Weighted clusters for the spin-1/2 Heisenberg model on a bond-depleted face-centred cubic lattice, J = (1, 0.3, 0.3, 1)

Spins 1/2 sit on an infinite face-centred cubic lattice with 1/12 of its bonds removed. Its 3D cell has two sites (A, B), and B(−1,0,0) is B shifted by (−1,0,0) cells. Each cell's eleven bonds form four symmetry classes:
class 1, J₁ = 1: A–B, A–B(−1,0,0), A–B(0,1,0), A–B(0,0,1), A–B(−1,1,0), A–B(−1,0,1), A–B(0,1,1), A–B(−1,1,1) (making a connected net)
class 2, J₂ = 0.3: B–B(1,0,0) (making chains)
class 3, J₃ = 0.3: A–A(1,0,0) (making chains)
class 4, J₄ = 1: A–A(0,1,0) (making chains)
H = Σ J Sᵢ·Sⱼ counts each bond once, with ħ = 1. Bound the ground-state energy per site, e.

Bounds are rounded outwards (lower ones down, upper ones up). Gaps and percentages come from the printed numbers.

Let c₁, c₂, c₃, c₄ be the means of ⟨S·S⟩ over each class. Then e = 4c₁ + 0.15 c₂ + 0.15 c₃ + 0.5 c₄. Adding angular momenta shows 8c₁ ≥ −5/2 on an eight-arm star, 2c₁ + c₂ ≥ −3/4 on a triangle (A, B, B(−1,0,0)), 2c₁ + c₄ ≥ −3/4 on a triangle (A, B, A(0,−1,0)) and 6c₁ + c₃ + c₄ ≥ −2 on a square pyramid (A, B, B(0,0,1), A(1,0,0), A(0,−1,0)). Multiplying by 0.2625, 0.15, 0.35 and 0.15 and summing gives e ≥ −1.3313.

Any state bounds e from above. These repeat a unit along the given cell vectors, perhaps with commuting or disjoint gates on top, so that interval arithmetic can evaluate them on the infinite lattice.
optimized unit | repeated by | e ≤
two unentangled spins | (1,0,0) (0,1,0) (0,0,1) | −0.8 + 10⁻⁶
two spins with 11 commuting gates exp(−iθSᶻSᶻ), one a bond, in local axes | (1,0,0) (0,1,0) (0,0,1) | −0.9473
one 16-site cluster | (2,1,0) (1,−1,1) (1,−2,−1) | −0.8863
one 16-site cluster joined by four 4-site gates | (2,0,−1) (1,1,1) (0,2,−1) | −0.9234

For Anderson's cluster bound, spread one cell's total couplings, 8 for c₁, 0.3 for c₂, 0.3 for c₃ and 1 for c₄, over the matching terms in a cluster, to make an operator W. Averaged over its symmetry copies, ⟨W⟩ = 2e in the ground state, so e ≥ λ/2 for its lowest eigenvalue λ. The weights can be tuned, and other terms added with weights that cancel over equivalent places, since neither changes that average. These are six of 50 clusters tried with tuned weights, each the best trade-off of bound and simplicity in its size range, except V, picked as a weaker contrast:
I, B with six of its ten neighbours: B, A(0,−1,−1), A(0,0,−1), B(−1,0,0), A(0,−1,0), A, A(1,−1,−1)
II, a class-1 square with five of its 24 neighbours: A, B, A(0,0,−1), B(−1,1,0), B(−1,0,0), A(−1,0,0), A(−1,0,−1), A(0,−1,0), A(0,−1,−1)
III, B with its ten neighbours: B, B(1,0,0), B(−1,0,0), A, A(1,0,0), A(0,−1,0), A(0,0,−1), A(1,−1,0), A(1,0,−1), A(0,−1,−1), A(1,−1,−1)
IV, B with its ten neighbours and two further sites: B, B(1,0,0), B(−1,0,0), A, A(1,0,0), A(0,−1,0), A(0,0,−1), A(1,−1,0), A(1,0,−1), A(0,−1,−1), A(1,−1,−1), B(0,1,0), B(0,−1,0)
V, A with its twelve neighbours: A, A(0,1,0), A(0,−1,0), A(1,0,0), A(−1,0,0), B, B(−1,0,0), B(0,1,0), B(0,0,1), B(−1,1,0), B(−1,0,1), B(0,1,1), B(−1,1,1)
VI, a class-2 bond with its 14 neighbours: B, B(1,0,0), B(−1,0,0), B(2,0,0), A(1,0,0), A(1,−1,0), A(1,0,−1), A(1,−1,−1), A, A(0,−1,0), A(0,0,−1), A(2,0,0), A(0,−1,−1), A(2,−1,0), A(2,0,−1), A(2,−1,−1)

The table has certified lower bounds on e, with the number of free weights in brackets. The gap is from a row's best bound to the best trial state's energy, relative to that energy's magnitude, 0.9473.
cluster | sites | bonds by class | equal weights | tuned weights | added pair terms | added four-site terms | gap | seconds
I | 7 | 9+1+1+2 | −1.2422 | −1.2006 (9) | −1.2006 (11) | −1.2006 (44) | 27% | 0.1
II | 9 | 14+1+2+2 | −1.2175 | −1.1345 (6) | −1.1345 (8) | −1.1345 (37) | 20% | 0.3
III | 11 | 16+2+4+4 | −1.1657 | −1.0514 (1) | none free | −1.0514 (4) | 11% | 0.3
IV | 13 | 24+2+4+4 | −1.1918 | −1.0514 (2) | none free | −1.0514 (8) | 11% | 1
V | 13 | 24+4+2+2 | −1.1925 | −1.0665 (2) | none free | −1.0664 (8) | 13% | 1
VI | 16 | 24+3+8+6 | −1.1248 | −1.0470 (4) | −1.0462 (7) | not run | 10% | 13
On VI, tuned weights close 44% of the gap from −1.1248 and added pair terms 0.45%. The 11 sites of III beat the 13 of V by 0.015.

Number the sites of III from 1 to 11. Each row's terms share its weight evenly.
for | terms | equal weight | mean in a ground state of that W | tuned weight
c₁ | 1–4, 1–5, 1–6, 1–7, 1–8, 1–9, 1–10, 1–11 | 4 | −0.302 | 7.76
c₁ | 2–5, 2–8, 2–9, 2–11, 3–4, 3–6, 3–7, 3–10 | 4 | −0.375 | 0.24
c₂ | 1–2, 1–3 | 0.3 | 0.208 | 0.3
c₃ | 4–5, 6–8, 7–9, 10–11 | 0.3 | 0.209 | 0.3
c₄ | 4–6, 5–8, 7–10, 9–11 | 1 | 0.250 | 1
Equal weights let c₁ be −0.375 on 2–5 but −0.302 on the equivalent 1–4. Tuning gives these two terms the weights 0.030 and 0.97, and both means become −0.312 in a mixture of the tuned W's lowest states. For total Sᶻ = 1/2, 3/2, 5/2, 7/2, 9/2, W's lowest levels are −2.1028, −2.1028, −2.1028, −2.1023, −2.1023, and no other sector goes below the least of them. With these rounded weights, interval Cholesky factorization proves W ≥ −2.1029, so e ≥ −1.0515. The table's −1.0514 comes from a separate certificate, with the weights tuned to seven decimals.

The best lower bound is the table's entry for VI with added pair terms, whose certificate isn't printed. So −1.0462 ≤ e ≤ −0.9473, which is 0.1473 to 0.2462 below the unentangled state's −0.8. Diagonalizing 20 sites with periods (2,−1,0) (1,2,0) (0,0,2) gives an uncertified −1.0363.
uncertified mean | optimum of cluster VI | best trial state | difference × coefficient in e
c₁ | −0.3093 | −0.2827 | 0.1064
c₂ | 0.2016 | 0.2295 | 0.0042
c₃ | 0.2374 | 0.2295 | −0.0012
c₄ | 0.2500 | 0.2295 | −0.0103
The last column adds up to 0.0991, which differs from cluster VI's gap of 0.0989 owing to rounding.

Retuning cluster III, without added terms, at other values of J₃ gives these bounds, beside its uncertified means:
J₃ | e ≥ | c₁ | c₂ | c₃ | c₄
−0.3 | −1.1261 | −0.31 | 0.24 | 0.25 | 0.25
−0.1 | −1.1012 | −0.31 | 0.23 | 0.25 | 0.25
0.1 | −1.0763 | −0.31 | 0.23 | 0.25 | 0.25
0.5 | −1.0266 | −0.31 | 0.23 | 0.25 | 0.25
0.7 | −1.0019 | −0.31 | 0.23 | 0.25 | 0.25
1.1 | −0.9760 | −0.19 | 0.23 | −0.25 | −0.25
Used as a trial state at another J₃, the original ground state has energy e + (0.5 c₃)(J₃ − 0.3), which can't be below that row's bound. Since e ≤ −0.9473, J₃ = 1.1 gives c₃ ≥ (−0.9760 + 0.9473)/0.4 ≥ −0.072.